Bose–Hubbard model on the simple cubic lattice at fixed chemical potential: moment bootstrap

Each site of the infinite simple cubic lattice holds any number of bosons, n = b†b. A site has 6 neighbours.
H = −Σ_⟨ij⟩ (b_i†b_j + h.c.) + (5/2) Σ n_i(n_i − 1) − ½ Σ n_i.
Bound e, the lowest energy per site over all particle numbers.

Bounds and proved ranges are rounded outwards (lower ends down, upper ends up). Gaps come from the rounded bounds.

For a first lower bound, dropping (b_i − b_j)†(b_i − b_j) ≥ 0 from every bond leaves (5/2)n(n − 1) − (13/2)n on each site. For n = 0, 1, 2, … this convex function starts 0, −13/2, −8, −9/2, 4, so e ≥ −8.

Trial states give the upper bounds −5.232 from a mean-field product with ⟨n⟩ = 1.53 and |⟨b⟩| = 1.19; −5.254 from a product of clusters of 4 sites.

The bootstrap works with the moments of a large periodic lattice's ground state, which stays a ground state when averaged over the space group, complex conjugation and the global phase. Let 1 be a neighbour of site 0, and average over the choices. Then
e = −½⟨n⟩ + (5/2)⟨b†²b²⟩ − 6⟨b₀†b₁⟩.
Minimizing this under constraints that the ground state obeys gives a lower bound. For any operators O, the matrix ⟨O†O′⟩ is positive (positivity), and ⟨[H, O]⟩ = 0 (stationarity). As no O can lower the energy, the matrix G(O, O′) = ½⟨O†[H, O′] + O′†[H, O]⟩ is positive too (stability). For example,
G(b, b) = ½⟨n⟩ − 5⟨b†²b²⟩ + 6⟨b₀†b₁⟩
G(b†, b†) = −1/2 + (19/2)⟨n⟩ + 5⟨b†²b²⟩ − 6⟨b₀†b₁⟩
G(n, n) = 6⟨b₀†b₁⟩
G(b², b²) = −4⟨b†²b²⟩ − 10⟨b†³b³⟩ + 12⟨b₀†²b₀b₁⟩
G(b†b², b†b²) = −(9/2)⟨b†²b²⟩ − (29/2)⟨b†³b³⟩ − 5⟨b†⁴b⁴⟩ + 12⟨b₀†²b₀b₁⟩ + 6⟨b₀†³b₀²b₁⟩
G(b†², b†²) = 8 + 76⟨n⟩ + 64⟨b†²b²⟩ + 10⟨b†³b³⟩ − 24⟨b₀†b₁⟩ − 12⟨b₀†²b₀b₁⟩
G(b, b†b²) = −(9/2)⟨b†²b²⟩ − 5⟨b†³b³⟩ + 6⟨b₀†²b₀b₁⟩

The first rung is positivity for the operators 1, b₀², b₀³, and b, b† and n on site 0 and its 6 neighbours. Later rungs add stationarity and stability, which grow with the moments in use, and these groups of operators with their adjoints (not counting any that the first rung has):
hops (12 operators): b_i†b_j, n_j on bonds at site 0
far (36 operators): b within two steps
cubics (62 operators): b_i, n_i b_i, n_i b_j, b_i†b_j² on the hops' bonds
pairs (25 operators): b_i², b_i b_j there
quartics (37 operators): b_i†²b_i², b_i†²b_i b_j, n_i n_j there
integers: ⟨O†(n₀ − m)(n₀ − m − 1)O′⟩ is positive, for m = 0…3 and O of degree 2 or less
Each dual certificate is checked in interval arithmetic. Its residual is controlled by a priori bounds ⟨b†ᵏbᵏ⟩ ≤ 2.3, 3.0, 4.8, 8.6, … for k = 1, 2, …, which follow from G(bᵏ, bᵏ) ≥ 0.

Each row keeps the earlier constraints. Where there was a choice, the first column shows the gap that each candidate would leave, and the best was taken. Gaps to −5.254 are relative to the size of the best trial state's hopping energy, which is 8.56.
gap if added | added | moments | largest matrix | e ≥ | gap | seconds (other candidates excluded)
– | first rung | 9 | 8 | −8.101 | 33% | 0.03
– | stationarity and stability | 15 | 8 | −8.101 | 33% | 0.03
hops 6.3%, far 33%, cubics 10%, pairs 33%, quartics 26%, integers 32% | hops | 58 | 20 | −5.789 | 6.3% | 0.08
far 6.2%, cubics 3.9%, pairs 5.2%, quartics 3.8%, integers 6.3% | quartics | 138 | 57 | −5.575 | 3.8% | 0.2
far 3.7%, cubics 3.2%, pairs 3.8%, integers 3.5% | cubics | 355 | 57 | −5.531 | 3.2% | 1
far 2.2%, pairs 3.2%, integers 3.2% | far | 495 | 57 | −5.444 | 2.2% | 2
pairs 2.2%, integers 2.2% | pairs | 495 | 57 | −5.443 | 2.2% | 3
– | integers | 495 | 57 | −5.443 | 2.2% | 3
The last rung has 46 stationarity equations. Its gap is 5.5% without stability, 3.9%* without quartics, 3.5% without hops, 3.5% without cubics, 3.2% without far, 2.3% without stationarity and still 2.2% without pairs or without integers. An asterisk means that the solver stalled short of the optimum, and the entry is the best that was certified with those constraints or some of them.

Some optimal moments of the first and last rungs follow. They are uncertified, and quantities at an optimum use their unrounded values. Extremizing a moment on the last rung, with the energy held below the best trial state's, proves a range for it. A dash marks a first-rung moment that isn't in e.
moment | first rung | last rung | proved range
⟨n⟩ | 1.80 | 1.55 | 1.47 to 1.62
⟨b†²b²⟩ | 1.44 | 1.61 | 1.45 to 1.76
⟨b₀†b₁⟩ | 1.80 | 1.45 | 1.35 to 1.50
⟨n₀n₁⟩ | – | 2.31 | 2.10 to 2.51
⟨b†³b³⟩ | – | 1.10 | 0.90 to 1.27
At the last optimum, G(b, b†b²)² ≤ G(b, b) G(b†b², b†b²) reads 1.77² ≤ 1.42 × 5.33. The density is strictly between 1 and 2, which excludes a Mott insulator of integer filling. In all, −5.443 ≤ e ≤ −5.254. Fitted to the last rung's moments, the operator A ≈ b₀ + 0.37n₀b₀ − 0.23 Σ_j b_j + 0.012n₀ Σ_j b_j − 0.026 Σ_j n_j b_j has ⟨A†A⟩ = 0.0034 before rounding, against 1.6 for its first term alone, so its square is a nearly tight constraint.

With stationarity, stability, hops, quartics and cubics added, at other chemical potentials:
coefficient of Σ n | e ≥ | trial state's e | ⟨n⟩
2 | −2.29 | −2.07 | 0.83 to 1.11
3/4 | −3.74 | −3.49 | 1.12 to 1.38
−7/4 | −7.66 | −7.35 | 1.66 to 1.91
−3 | −10.10 | −9.77 | 1.93 to 2.17